A ring of 16 squares around 1/3 of a flux quantum

· A B C D ·
E F G ○ H ·
I ○ ○ ○ J ·
K L M N O P

A flux f = 1/3 threads the hole ○, and the lettered unit squares are field-free, with Neumann walls. Bound the lowest eigenvalue λ₁ of the continuum magnetic Laplacian.

Bounds, including those on the difference between two levels, are rounded outwards (lower ones down, upper ones up). Gaps and that difference come from the printed bounds.

For an upper bound, let ψ have constant modulus, and let its phase change only across the strips from the hole to the outside: C, H, I, J, L, M and N of length 1; AF and BG of length 2; EFG of length 3. They cross at right angles in F and G, and add like resistors, to Σ1/length = 25/3, so λ₁ ≤ (2π/3)²/(16×25/3) ≤ 0.0329.

From below, split ψ into its means on the squares and a remainder, which costs at least π². That gives 1/λ₁ ≤ 1/a + 1/π², where a is the lowest level of the squares' graph Laplacian, with the phase 2π/3 on KL. Less 0.0209, that matrix has these Gaussian pivots:

square | neighbours | diagonal | pivot
A | B F | 1.9791 | 1.979
B | A C G | 2.9791 | 2.474
C | B D | 1.9791 | 1.575
D | C H | 1.9791 | 1.344
E | F I | 1.9791 | 1.979
F | A E G | 2.9791 | 1.826
G | B F | 1.9791 | 0.523
H | D J | 1.9791 | 1.102
I | E K | 1.9791 | 1.057
J | H O | 1.9791 | 1.040
K | I L | 1.9791 | 1.004
L | K M | 1.9791 | 0.983
M | L N | 1.9791 | 0.962
N | M O | 1.9791 | 0.939
O | J N P | 2.9791 | 1.022
P | O | 0.9791 | 0.00015

All 16 are positive, so a > 0.0209 and λ₁ ≥ 0.0208. On Crouzeix–Raviart triangles of diameter h:

h | edges | Liu's bound | linear Ritz | gap/Ritz | time
1 | 111 | 0.0230 | 0.0279 | 18% | 20 ms
1/2 | 414 | 0.0242 | 0.0262 | 7.6% | 30 ms
1/4 | 1596 | 0.02477 | 0.02554 | 3.0% | 70 ms
1/8 | 6264 | 0.02498 | 0.02530 | 1.3% | 0.2 s

Given Liu's bound on a higher level, Lehmann–Goerisch with quartic elements encloses two.

f | graph bound | given | λ₁ | λ₂ | strips' bound
1/16 | 0.000740 | λ₃ ≥ 0.276 | 0.0008927 to 0.0008929 | 0.1781 to 0.1782 | 3π²/25600 ≤ 0.00116
1/8 | 0.00295 | λ₃ ≥ 0.295 | 0.003567 to 0.003569 | 0.1623 to 0.1624 | 3π²/6400 ≤ 0.00463
1/4 | 0.0117 | λ₃ ≥ 0.345 | 0.01421 to 0.01422 | 0.1243 to 0.1244 | 3π²/1600 ≤ 0.0186
1/3 | 0.0208 | λ₃ ≥ 0.379 | 0.02513 to 0.02514 | 0.09984 to 0.09985 | π²/300 ≤ 0.0329
3/8 | 0.0262 | λ₃ ≥ 0.395 | 0.03166 to 0.03168 | 0.08843 to 0.08844 | 27π²/6400 ≤ 0.0417
7/16 | 0.0353 | λ₃ ≥ 0.414 | 0.04251 to 0.04252 | 0.07283 to 0.07285 | 147π²/25600 ≤ 0.0567
1/2 | 0.0432 | λ₃ ≥ 0.422 | 0.05084 to 0.05085 | 0.06292 to 0.06293 | 3π²/400 ≤ 0.0741

At f = 1/2 they avoid crossing by 0.0120 to 0.0121, and the lower quartic state has these probabilities, in percent and uncertified:

   · 11.8 11.7 10.3  8.6    ·
 9.2 11.0 11.8    ○  6.1    ·
 6.4    ○    ○    ○  3.3    ·
 3.9  1.8  0.2  0.3  1.6  2.0